The best order of 7 unequal line charges in a quartic well

7 classical particles move on the x axis: 2 of kind A (charge q = 1, trap energy 0.25x⁴), 2 of kind B (charge q = 2, trap energy 0.5x⁴), 2 of kind C (charge q = 3, trap energy 0.75x⁴) and 1 of kind D (charge q = 9, trap energy 2.25x⁴). A pair at distance r adds −qq′ ln r. Find the order in the ground state, and enclose its energy E₀.

Bounds, including the cost of other orders, are rounded outwards (lower ones down, upper ones up), and the closest rival's energy down and its slack up. Percentages come from the printed bounds.

In a fixed order each pair energy is convex in x′ − x, so it lies above its tangent at trial positions, a constant force qq′/r. The particles then decouple. With G the net force on one from the others, minimizing qx⁴/4 − Gx gives E ≥ E_trial − Σ [qx⁴/4 − Gx + ¾(G⁴/q)^(1/3)] for that whole order. Take CCBBAAD at −2.194, −1.568, −0.952, −0.337, 0.197, 0.601, 1.708. For each later particle, a row gives the distance, the pair energy and the force on that particle.
C₁ | 0.626, 4.215644, 14.377 | 1.242, −1.300338, 4.8309 | 1.857, −3.713774, 3.231 | 2.391, −2.615135, 1.2547 | 2.795, −3.083496, 1.0733 | 3.902, −36.76021, 6.9195
C₂ | 0.616, 2.90705, 9.7403 | 1.231, −1.246961, 4.8741 | 1.765, −1.704452, 1.6997 | 2.169, −2.322799, 1.3831 | 3.276, −32.038825, 8.2418
B₃ | 0.615, 1.944532, 6.5041 | 1.149, −0.277784, 1.7406 | 1.553, −0.880377, 1.2878 | 2.66, −17.60987, 6.7669
B₄ | 0.534, 1.254719, 3.7453 | 0.938, 0.128011, 2.1322 | 2.045, −12.87716, 8.802
A₅ | 0.404, 0.90634, 2.4752 | 1.511, −3.714945, 5.9563
A₆ | 1.107, −0.914883, 8.1301
particle | G | qx³ | slack
C₁ | −31.6864 | −31.6834 | 1.1×10⁻⁷
C₂ | −11.562 | −11.5654 | 2.6×10⁻⁷
B₃ | −1.7282 | −1.7256 | 6.2×10⁻⁷
B₄ | −0.0703 | −0.0765 | 2.9×10⁻⁵
A₅ | 0.0088 | 0.0076 | 5.5×10⁻⁶
A₆ | 0.2215 | 0.2171 | 9.0×10⁻⁶
D₇ | 44.8166 | 44.8442 | 4.8×10⁻⁶
The rows' pair energies sum to −43.257309 − 34.405987 − 16.823499 − 11.49443 − 2.808605 − 0.914883, and the trap adds 41.510544. The minimum for CCBBAAD is therefore in [−68.19422, −68.19416].

trial for CCBBAAD | lower | upper | gap/(Σ_pairs qq′)
equal spacing 0.7 from −2.5, matched to the equilibrium | −87 | −62 | 15%
equilibrium rounded to 0.1 | −69.3 | −68.0 | 0.78%
equilibrium rounded to 0.01 | −68.279 | −68.192 | 0.052%
equilibrium rounded to 0.001 | −68.194220 | −68.194169 | 3.1×10⁻⁵%
Here Σ_pairs qq′ = 166.

The closest rival, CCBABAD, taken at −2.193, −1.567, −0.954, −0.484, 0.035, 0.592, 1.708, has the unbalanced forces −0.0265, −0.0169, 0.0117, 0.0054, −0.0135, 0.0084, 0.0127, so it can't go below its energy less its slack, −68.1506 − 0.0025 = −68.1531. Certifying all 318 orders (up to reflection) at their equilibria, in interval arithmetic, took 0.3 s. The table has the lowest 14 and the highest two.
rank | order | spacings | E, at least
1 | CCBBAAD | 0.63, 0.62, 0.62, 0.53, 0.40, 1.11 | −68.194175
2 | CCBABAD | 0.63, 0.61, 0.47, 0.52, 0.56, 1.12 | −68.1506
3 | CCBAABD | 0.63, 0.61, 0.46, 0.37, 0.54, 1.29 | −68.1072
4 | CCABBAD | 0.62, 0.49, 0.44, 0.67, 0.56, 1.12 | −68.070
5 | CCABABD | 0.62, 0.49, 0.44, 0.51, 0.55, 1.29 | −68.038
6 | CBCBAAD | 0.53, 0.59, 0.73, 0.54, 0.41, 1.11 | −67.990
7 | BCCBAAD | 0.53, 0.68, 0.73, 0.54, 0.41, 1.11 | −67.977
8 | CBCABAD | 0.53, 0.59, 0.58, 0.53, 0.56, 1.12 | −67.956
9 | ACCBBAD | 0.44, 0.65, 0.67, 0.68, 0.57, 1.12 | −67.950
10 | CCAABBD | 0.62, 0.48, 0.32, 0.48, 0.71, 1.30 | −67.944
11 | BCCABAD | 0.53, 0.68, 0.58, 0.53, 0.56, 1.12 | −67.944
12 | ACCBABD | 0.44, 0.65, 0.67, 0.52, 0.55, 1.30 | −67.920
13 | CBCAABD | 0.53, 0.59, 0.57, 0.38, 0.55, 1.29 | −67.916
14 | BCCAABD | 0.53, 0.68, 0.58, 0.38, 0.55, 1.29 | −67.904
317 | ABCDCAB | 0.36, 0.56, 1.48, 1.48, 0.45, 0.35 | −56.08
318 | BACDCAB | 0.35, 0.45, 1.48, 1.48, 0.45, 0.35 | −56.05
The first equilibrium's energy is at most −68.194174. So −68.194175 ≤ E₀ ≤ −68.194174, and the ground state is CCBBAAD. Any inequivalent order costs at least 0.043 more, about 0.026% of Σ_pairs qq′.